Choosing N-representability conditions beyond P, Q and G: 9 electrons in 7 orbitals of SiF at 3.55 Å

SiF, with its nuclei 3.55 Å apart along z. We keep 9 electrons in 7 localized ROHF/cc-pVDZ orbitals of the doublet, and freeze the other 14. Filled in the mean field: 1 = pz(F), 2 = px(F), 3 = py(F), 4 = s(Si). Half filled: 5 = px(Si). Empty: 6 = py(Si), 7 = pz(Si).

H = Σ h_pq E_pq + ½ Σ (pq|rs)(E_pq E_rs − δ_qr E_ps), where E_pq = a_p†a_q + b_p†b_q, and a and b annihilate up and down electrons. Our bounds are for this finite model, defined by these rounded integrals, with h_pq = h_qp, (pq|rs) = (qp|rs) = (rs|pq) and all others zero. All energies are in millihartree.
h11 = −4213, h22 = −4557, h33 = −4555, h44 = −2342, h55 = −1992, h66 = −1987, h77 = −2388, h14 = 41, h17 = −805, h25 = 62, h36 = 89, h47 = −157
(11|11) = 690, (11|22) = 698, (11|33) = 698, (11|44) = 170, (11|55) = 165, (11|66) = 165, (11|77) = 262, (22|22) = 873, (22|33) = 787, (22|44) = 144, (22|55) = 143, (22|66) = 144, (22|77) = 240, (33|33) = 872, (33|44) = 144, (33|55) = 143, (33|66) = 144, (33|77) = 240, (44|44) = 428, (44|55) = 386, (44|66) = 380, (44|77) = 354, (55|55) = 384, (55|66) = 336, (55|77) = 316, (66|66) = 374, (66|77) = 312, (77|77) = 344
(12|12) = 37, (13|13) = 37, (14|14) = 7, (15|15) = 2, (16|16) = 2, (17|17) = 93, (23|23) = 43, (25|25) = 1, (27|27) = 6, (36|36) = 1, (37|37) = 6, (45|45) = 85, (46|46) = 82, (47|47) = 71, (56|56) = 21, (57|57) = 19, (67|67) = 19
(11|14) = −7, (11|17) = 189, (11|25) = −13, (11|36) = −18, (11|47) = 28, (22|14) = −6, (22|17) = 202, (22|25) = −18, (22|36) = −22, (22|47) = 27, (33|14) = −6, (33|17) = 202, (33|25) = −16, (33|36) = −25, (33|47) = 27, (44|14) = 4, (44|17) = −66, (44|25) = 4, (44|36) = 6, (44|47) = −6, (55|14) = 1, (55|17) = −55, (55|25) = 4, (55|36) = 5, (55|47) = 1, (66|17) = −54, (66|25) = 4, (66|36) = 6, (66|47) = 4, (77|14) = −3, (77|17) = −26, (77|25) = 1, (77|36) = 1, (77|47) = 12
(12|15) = −1, (12|27) = 14, (12|45) = −1, (12|57) = −1, (13|16) = −1, (13|37) = 14, (13|46) = −1, (13|67) = −1, (14|47) = −22, (15|57) = −6, (16|37) = −1, (16|46) = −1, (16|67) = −6, (17|25) = −6, (17|36) = −8, (17|47) = 3, (23|26) = −2, (23|35) = −1, (24|45) = 1, (25|36) = 1, (34|46) = 2, (35|56) = 1, (45|57) = 2, (46|67) = 4

How cheaply can we bound the energy E of the lowest doublet to within 4? The variational 2-RDM (two-electron reduced density matrix) lower bound, or bootstrap, is a semidefinite program. Its unknowns are the one- and two-body moments (expectation values), and it minimizes ⟨H⟩ under conditions that the true state meets. The moments that it finds, the minimizer, need not be those of any state. They can be taken real, and averaged over spin rotations and the changes of orbitals' signs that leave H unchanged. For an open shell, averaging over rotations makes the program smaller but the bound weaker. We start with the sum rules ⟨N⟩ = 9, ⟨E_pq N⟩ = 9⟨E_pq⟩ and ⟨S²⟩ = ¾, and with ⟨O†O⟩ ≥ 0 for every O that removes two electrons (the P condition), adds two (Q) or moves one (G). At each step we try further conditions, going on to larger ones, up to a limit, if none gains much. We shortlist them by their results, and from that list keep the cheapest that meets the target, or else the cheapest that gains at least two thirds as much as the best.

For orbital 1, say, α1 = a1†a1, β1 = b1†b1, α1′ = 1 − α1, n1 = E11, m1 = 2 − n1, q1 = n1 − 1, S1 is its spin, and z1, s1 and d1 project on zero, single and double occupation. A configuration lists the number of electrons in each orbital. The upper bound comes from a truncated configuration-interaction (CI) trial state, here multireference CISD (up to two electrons moved from 2222010 or 1222011), at −18619.98. Its main configurations, with their weights rounded down, are 2222010 56.9%, 1222011 31.8%, 0222012 8.7%, 2220210 0.92%, 1220211 0.47%, 2122110 0.31%. We build several such states with the help of full CI, which is affordable here, and pick one with a small error. Full CI also guides the search, by showing how much is left to gain. Numbers are computed in floating point unless they are called proved. Proved bounds are rounded outwards. Unproved energies and gains can be off by 1 in their last digit, as we round them so that they add up. Working uses the printed numbers, an expectation value given without working uses the unrounded moments, and a 0 may be a small number rounded.

Step 1. P, Q and G give −18632.93, which leaves a gap of 12.95. We show a few of the moments, rounded, in units of 10⁻⁴. We mostly pick ones that differ a lot from the trial state's, or that a test below depends on.
moment | meaning | trial state | minimizer
n5 | electrons in px(Si) | 335 | 3564
s6 | py(Si) singly occupied | 9994 | 7746
z4 | s(Si) empty | 163 | 528
S4·S5 | spin correlation of s(Si) and px(Si) | 0 | 133
S4·S6 | spin correlation of s(Si) and py(Si) | 4 | 238
E71 | an electron from pz(F) to pz(Si) | −2970 | −2875
E64² | a pair from s(Si) to py(Si) | 0 | −1031
Against the trial state, the minimizer changes the terms of H that move no electrons by +24.8. Among the others, it saves most on moving an electron from pz(F) to pz(Si) (−12.5), then a pair from s(Si) to py(Si) (−8.5), then a pair from s(Si) to pz(Si) (−6.9).

Erdahl's T1 condition is ⟨O†O + OO†⟩ ≥ 0 for any sum O of products of three annihilators. The three-body terms cancel. T2 is like T1, but for products of a creator followed by two annihilators. The negative eigenvalues of the whole T1 matrix, over spin orbitals, add up to −5878 in those units, with most weight on products of the orbitals 457 (26%), 167 (16%), 166 (7%) and 456 (7%). Those of T2 add up to −21346, led by 7†17 (9%), 6†17 (8%), 1†16 (7%) and 1†17 (7%).

To find the numbered tests, we scan thousands of simple inequalities at the minimizer, and pick a few that it breaks, favouring short ones with a large estimated gain.

(1) While s(Si) holds one electron, the other orbitals have spin 0 or 1, to make ½ in all. Then S4·S = ½(S² + S4² − (S − S4)²) is ¾ or −¼. So S4·S ≤ ¾ s4.
⟨S4·S⟩ = ⟨¾ s4 + S1·S4 + S2·S4 + S3·S4 + S4·S5 + S4·S6 + S4·S7⟩ = ¾(45) + (−107) + (−4) + (−1) + 133 + 238 + 83 ≈ 376
⟨¾ s4 − S4·S⟩ = ¾(45) − 376 ≈ −342, which is impossible. The trial state gives 8.1.

(2) An odd number of electrons in py(Si) leaves a net spin. With Y = q6 and T = 2 S4 − S6, Y + 2Tz is odd, so its square is at least 1, and averaging over rotations gives 3Y² + 4T² ≥ 3.
⟨Y²⟩ = ⟨1 − s6⟩ = 10000 − 7746 = 2254
⟨T²⟩ = ⟨3 s4 + ¾ s6 − 4 S4·S6⟩ = 3(45) + ¾(7746) − 4(238) = 4992.5
⟨3Y² + 4T² − 3⟩ = 3(2254) + 4(4992.5) − 30000 = −3268, which is impossible. The trial state gives 177.

Braces limit O to some orbitals. Three sets in braces give the orbitals for each of O's three factors. Doublet or quartet limits O to that spin. We can ask that a few orbitals have a positive reduced density matrix, with only the electron numbers and spins that the other orbitals can complete. Its higher moments are new unknowns, shared with any other condition on those orbitals.
A condition's cost is its number of Lagrange multipliers: one for an equation or inequality, and r(r + 1)/2 for each spin block with r rows, which makes 3724 for P, Q and G. Its least eigenvalue is that of its matrix at the current minimizer, in the moments' units, with a row for each distinct product of operators. Its gain is the rise in the bound when we add it and solve again. A density matrix has a row for each allowed state. Higher moments are chosen to make the least eigenvalue as large as possible, even where kept conditions share them.
To search for good orbitals for a type of condition, we estimate the gains of many choices, solve with up to three of the most promising, and list the best. Other candidates may just take the orbitals of a numbered test. In all we solve with 14 conditions, and list 8.
condition | cost | least eigenvalue | gain
(1) for every choice of orbitals | 7 | – | 2.10
density matrix of {4,6} | 15 | −114 | 2.69
doublet T1 on {4}{6}{1,5,7} | 21 | −186 | 1.43
T1 on {4}{6}{1,5,7} | 27 | −186 | 1.43
(2) for every choice of orbitals | 42 | – | 2.35
quartet T2 on {1,4,7} | 45 | −217 | 1.61
density matrix of {4,5,6} | 104 | −28 | 4.56
T1 on {4,5,6,7} | 220 | −203 | 1.55
We keep the density matrix of {4,5,6}, and the gap falls to 8.39.

Step 2.
moment | meaning | trial state | minimizer
n5 | electrons in px(Si) | 335 | 1445
s6 | py(Si) singly occupied | 9994 | 9485
z4 | s(Si) empty | 163 | 321
S4·S7 | spin correlation of s(Si) and pz(Si) | 0 | 75
E71 | an electron from pz(F) to pz(Si) | −2970 | −2870

The negative eigenvalues of T1 add up to −4083, led by 457 (22%), 167 (21%), 456 (7%) and 467 (6%). Those of T2 add up to −16613, led by 7†17 (9%), 7†67 (9%), 6†17 (8%) and 1†17 (6%).

(3) This tests the amplitude for moving an electron from s(Si) to pz(Si) with the T2 operators u = b4†a4b7 and v = α7a4, writing (u,v) for ⟨u†v + vu†⟩.
(u,u) = ⟨α4β4′β7 + α4′β4β7′⟩ = ⟨½ m4 − z4 − ⅔ S4·S7⟩ = ½(689) − 321 − ⅔(75) = −26.5, which is already impossible
(v,v) = ⟨α4α7 + α4′α7⟩ = ⟨½ n7⟩ = ½(4857) = 2428.5
(u,v) = ⟨−b7†b4α7⟩ = ⟨−½ E74n7⟩ = −½(548) = −274
For O = 10u + v, (O,O) = 100(−26.5) + 2428.5 + 20(−274) = −5701.5, which is impossible. The trial state gives 1136.

(4) W = S1·S4 − 3 S4·S7 vanishes unless s(Si) has an unpaired electron. If only orbital 1 has one too, W ≥ −¾, and if only 7 has, W ≥ −¾. If both have, W is −½ in the quartet and ½ ± ½√13 in the doublets. So, rounding down, W ≥ −(11/8) s4.
⟨(11/8) s4 + S1·S4 − 3 S4·S7⟩ = (11/8)(47) + (−59) − 3(75) ≈ −219, which is impossible. The trial state gives 17.

We solve with 19 conditions, and list 10.
condition | cost | least eigenvalue | gain
(4) alone | 1 | – | 0.34
T2 on {4,7}†{4}{7} | 13 | −106 | 0.60
density matrix of {4,6} | 15 | 0 | 0.00
T2 on {4,7} | 39 | −113 | 0.65
density matrix of {1,4,7} | 104 | −17 | 2.12
doublet T1 on {1,4}{4,5,7}{4,5,7} | 120 | −220 | 1.17
T1 on {1,4,5,7} | 220 | −221 | 1.39
quartet T2 on {1,4,6,7} | 300 | −334 | 1.44
density matrices of all pairs | 315 | −162 | 1.12
T1 on {1,4}{1,4,7}{4,5,6,7} | 328 | −404 | 1.87
The last addition has cut the gain of the density matrix of {4,6} from 2.69 to 0.00. We keep the density matrix of {1,4,7}, and the gap falls to 6.27.

Step 3.
moment | meaning | trial state | minimizer
d7 | pz(Si) doubly occupied | 920 | 1207
n5 | electrons in px(Si) | 335 | 1003
S1·S6 | spin correlation of pz(F) and py(Si) | −1924 | −1303
S6·S7 | spin correlation of py(Si) and pz(Si) | 769 | 1058
E71 | an electron from pz(F) to pz(Si) | −2970 | −2986

The negative eigenvalues of T1 add up to −3118, led by 167 (27%), 457 (26%), 467 (6%) and 456 (6%). Those of T2 add up to −14430, led by 7†67 (11%), 7†17 (10%), 1†17 (7%) and 6†17 (7%).

(5) The spin of py(Si) can couple to pz(Si) only while that holds one electron, and S6·S7 is −¾ in a singlet and ¼ in a triplet. So S6·S7 ≤ ¼ s7.
⟨¼ s7 − S6·S7⟩ = ¼(2562) − 1058 = −417.5, which is impossible. The trial state gives 46.

We solve with 18 conditions, and list 9.
condition | cost | least eigenvalue | gain
(5) alone | 1 | – | 0.44
T1 on {4,5,7} | 37 | −172 | 0.39
(5) for every choice of orbitals | 42 | – | 0.44
T1 on {7}{1,4}{2,5,6} | 99 | −405 | 0.64
density matrix of {1,6,7} | 104 | −54 | 1.42
quartet T2 on {1,4,6,7} | 300 | −338 | 0.90
density matrices of all pairs | 315 | −209 | 0.44
T1 on {1,4}{1,4,7}{4,5,6,7} | 328 | −455 | 1.34
doublet T1 on {1,4,7}{4,5,7}{4,6,7} | 406 | −439 | 1.32
We keep the density matrix of {1,6,7}, and the gap falls to 4.85.

Step 4.
moment | meaning | trial state | minimizer
q6 | excess electrons in py(Si) | 6 | −2487
s6 | py(Si) singly occupied | 9994 | 7410
z4 | s(Si) empty | 163 | 263
E71 | an electron from pz(F) to pz(Si) | −2970 | −2882
E51E75 | electrons from pz(F) to px(Si) and from px(Si) to pz(Si) | 45 | 1502
Against the trial state, the minimizer changes the terms of H that move no electrons by +14.2. Among the others, it saves most on moving an electron from pz(F) to pz(Si) (−7.3), then a pair from s(Si) to py(Si) (−5.9), then a pair from s(Si) to pz(Si) (−2.4).

The negative eigenvalues of T1 add up to −1522, led by 457 (18%), 456 (18%), 466 (9%) and 477 (7%). Those of T2 add up to −6606, led by 4†46 (9%), 1†17 (7%), 4†45 (6%) and 4†14 (6%).

(6) This tests the amplitude for moving an electron from s(Si) to pz(Si) with the T2 operators u = b4†a4a7, v = b7†a4a7 and w = b6†a4a6.
(u,u) = ⟨α4β4′α7 + α4′β4α7′⟩ = ⟨½ m4 − z4 + ⅔ S4·S7⟩ = ½(564) − 263 + ⅔(−1) ≈ 18.3
(v,v) = ⟨α4α7β7′ + α4′α7′β7⟩ = ⟨½ n7 − d7 + ⅔ S4·S7⟩ = ½(5003) − 1030 + ⅔(−1) ≈ 1471
(w,w) = ⟨α4α6β6′ + α4′α6′β6⟩ = ⟨½ s6 + ⅔ S4·S6⟩ = ½(7410) + ⅔(9) = 3711
(u,v) = ⟨b7†b4α4′ − b7†b4α7⟩ = ⟨−½ E74n7 + ½ E74m4⟩ = −½(312) + ½(−5) = −158.5
(u,w) = ⟨−a7†b6†b4a6⟩ = ⟨−⅙ E74 − ⅙ E74q6 − ⅓ E64E76⟩ = −⅙(281) − ⅙(−464) − ⅓(−719) ≈ 270
(v,w) = ⟨−a6†b7†b6a7⟩ = ⟨⅔ S6·S7⟩ = ⅔(573) = 382
For O = 16u + 2v − w, (O,O) = 256(18.3) + 4(1471) + 3711 + 64(−158.5) − 32(270) − 4(382) ≈ −6032, which is impossible. The trial state gives 5957.

(7) This tests the amplitude for moving an electron from pz(F) to pz(Si) with the T1 operators u = a4a5b7, v = a4b5a7, w = a1a4b5 and x = b1a4a5.
(u,u) = ⟨α4α5β7 + α4′α5′β7′⟩ = ⟨½ m4 − ¼ m4n5 − ¼ m4n7 + ¼ n5n7 + ⅓ S4·S5 − ⅓ S4·S7 − ⅓ S5·S7⟩ = 221
(v,v) = ⟨α4β5α7 + α4′β5′α7′⟩ = ⟨½ m4 − ¼ m4n5 − ¼ m4n7 + ¼ n5n7 − ⅓ S4·S5 + ⅓ S4·S7 − ⅓ S5·S7⟩ = 215
(w,w) = ⟨α1α4β5 + α1′α4′β5′⟩ = ⟨½ n5 + ¼ m1m4 − ¼ m1n5 − ¼ m4n5 + ⅓ S1·S4 − ⅓ S1·S5 − ⅓ S4·S5⟩ = 1210
(x,x) = ⟨β1α4α5 + β1′α4′α5′⟩ = ⟨½ n5 + ¼ m1m4 − ¼ m1n5 − ¼ m4n5 − ⅓ S1·S4 − ⅓ S1·S5 + ⅓ S4·S5⟩ = 1231
(u,v) = ⟨−a5†b7†b5a7⟩ = ⟨⅔ S5·S7⟩ = 229
(u,w) = ⟨−a5†b7†b5a1⟩ = ⟨−⅙ E71n5 − ⅓ E51E75⟩ = −390
(u,x) = ⟨−b7†b1α4′ + b7†b1α5⟩ = ⟨−⅓ E71m4 + ⅓ E71n5 + ⅙ E74E41 + ⅙ E51E75⟩ = 3
(v,w) = ⟨−a7†a1α4′ + a7†a1β5⟩ = ⟨−⅙ E71m4 + ⅓ E71n5 − ⅙ E74E41 + ⅙ E51E75⟩ = 4
(v,x) = ⟨−a7†b5†b1a5⟩ = ⟨−⅙ E71n5 − ⅓ E51E75⟩ = −390
(w,x) = ⟨−a1†b5†b1a5⟩ = ⟨⅔ S1·S5⟩ = −335
For O = 4u − 4v + w − x, (O,O) = 16(221) + 16(215) + 1210 + 1231 − 32(229) + 8(−390) − 8(3) − 8(4) + 8(−390) − 2(−335) = −3537, which is impossible. The trial state gives 91.

We solve with 17 conditions, and list 9.
condition | cost | least eigenvalue | gain
T1 on {4}{5}{1,7} | 13 | −105 | 0.32
doublet T1 on {4}{4,5}{1,5,7} | 36 | −111 | 0.38
quartet T2 on {4,6,7} | 45 | −26 | 0.21
density matrix of {4,6,7} | 104 | −8.5 | 0.53
(6) for every choice of orbitals | 210 | – | 0.20
T1 on {1,4,5,7} | 220 | −135 | 0.55
density matrices of all pairs | 315 | 0 | 0.00
T1 on {1,4}{1,4,7}{4,5,6,7} | 328 | −127 | 0.49
T1 on {4,7}{5,6,7}{1,5,6,7} | 396 | −125 | 0.74
We keep the density matrix of {4,6,7}, and the gap falls to 4.32.

Step 5.
moment | meaning | trial state | minimizer
q6 | excess electrons in py(Si) | 6 | −1759
s6 | py(Si) singly occupied | 9994 | 8167
S5·S7 | spin correlation of px(Si) and pz(Si) | 0 | 233
E71 | an electron from pz(F) to pz(Si) | −2970 | −2844
E51E75 | electrons from pz(F) to px(Si) and from px(Si) to pz(Si) | 45 | 1173

The negative eigenvalues of T1 add up to −1105, led by 457 (27%), 456 (10%), 466 (9%) and 455 (7%). Those of T2 add up to −4168, led by 1†45 (10%), 4†45 (9%), 4†14 (6%) and 1†17 (6%).

(8) This tests the amplitude for moving an electron from pz(F) to pz(Si) with the T1 operators u = a4b5a7, v = a4a5b7, w = b1a4a5 and x = a1b5a7.
(u,u) = ⟨α4β5α7 + α4′β5′α7′⟩ = ⟨½ m4 − ¼ m4n5 − ¼ m4n7 + ¼ n5n7 − ⅓ S4·S5 + ⅓ S4·S7 − ⅓ S5·S7⟩ = 128
(v,v) = ⟨α4α5β7 + α4′α5′β7′⟩ = ⟨½ m4 − ¼ m4n5 − ¼ m4n7 + ¼ n5n7 + ⅓ S4·S5 − ⅓ S4·S7 − ⅓ S5·S7⟩ = 135
(w,w) = ⟨β1α4α5 + β1′α4′α5′⟩ = ⟨½ n5 + ¼ m1m4 − ¼ m1n5 − ¼ m4n5 − ⅓ S1·S4 − ⅓ S1·S5 + ⅓ S4·S5⟩ = 944
(x,x) = ⟨α1β5α7 + α1′β5′α7′⟩ = ⟨½ m1 − ¼ m1n5 − ¼ m1n7 + ¼ n5n7 − ⅓ S1·S5 + ⅓ S1·S7 − ⅓ S5·S7⟩ = 410
(u,v) = ⟨−a5†b7†b5a7⟩ = ⟨⅔ S5·S7⟩ = 155
(u,w) = ⟨−a7†b5†b1a5⟩ = ⟨−⅙ E71n5 − ⅓ E51E75⟩ = −319
(u,x) = ⟨−a4†a1 + a4†a1β5 + a4†a1α7⟩ = ⟨−½ E41 + ⅓ E41n5 + ⅙ E41n7 + ⅙ E51E45 − ⅙ E71E47⟩ = −107
(v,w) = ⟨−b7†b1α4′ + b7†b1α5⟩ = ⟨−⅓ E71m4 + ⅓ E71n5 + ⅙ E74E41 + ⅙ E51E75⟩ = 37
(v,x) = 0
(w,x) = 0
For O = 5u − 3v + 2w + x, (O,O) = 25(128) + 9(135) + 4(944) + 410 − 30(155) + 20(−319) + 10(−107) − 12(37) − 6(0) + 4(0) = −3943, which is impossible. The trial state gives 625.

We solve with 16 conditions, and list 8.
condition | cost | least eigenvalue | gain
T1 on {5}{1,4}{1,7} | 34 | −142 | 0.50
doublet T1 on {4}{1,5,7}{1,5,7} | 45 | −121 | 0.47
quartet T2 on {1,4,5} | 45 | −87 | 0.06
T1 on {4}{1,5,7}{1,5,7} | 51 | −121 | 0.47
density matrix of {1,4,5} | 104 | −8.0 | 0.35
T1 on {1,4,5,7} | 220 | −145 | 0.63
density matrices of all pairs | 315 | 0 | 0.00
T1 on {4,7}{5,6,7}{1,5,6,7} | 396 | −141 | 0.55
We keep T1 on {5}{1,4}{1,7}, and the gap falls to 3.82.

T2′ extends T2 by letting each of its two squares add its own single annihilators, on any of the same orbitals, to O.
These five additions cost 450, and meet the target. Leaving out each addition in turn would lose 1.80, 1.45, 1.16, 0.69 and 0.50. For comparison, P, Q and G would leave 8.63 with all of T1 at a cost of 6958, or 2.47 with all of T2′ at a cost of 74781.

For the member of the multiplet with Sz = S, which S₊ annihilates, instead of the average over rotations, P, Q and G alone would cost 10675 and leave an energy gap of 6.48.

For the conditions that we kept, the Lagrange multipliers write H as a constant plus terms with nonnegative expectation values (a sum-of-squares certificate, too long to print). Rounding them and the trial state, checking in exact arithmetic and rounding the result outwards proves −18623.81 ≤ E ≤ −18619.98.
Evaluating the certificate in the trial state shows where the remaining gap is, rounded so as to add up: 0.10 in P, 1.63 in Q, 0.74 in G, 0.25 in the density matrix of {4,5,6}, 0.75 in the density matrix of {1,4,7}, 0.14 in the density matrix of {1,6,7}, 0.19 in the density matrix of {4,6,7} and 0.02 in T1 on {5}{1,4}{1,7}. Full CI gives −18622.18, so 2.20 of the gap is the trial state's own error.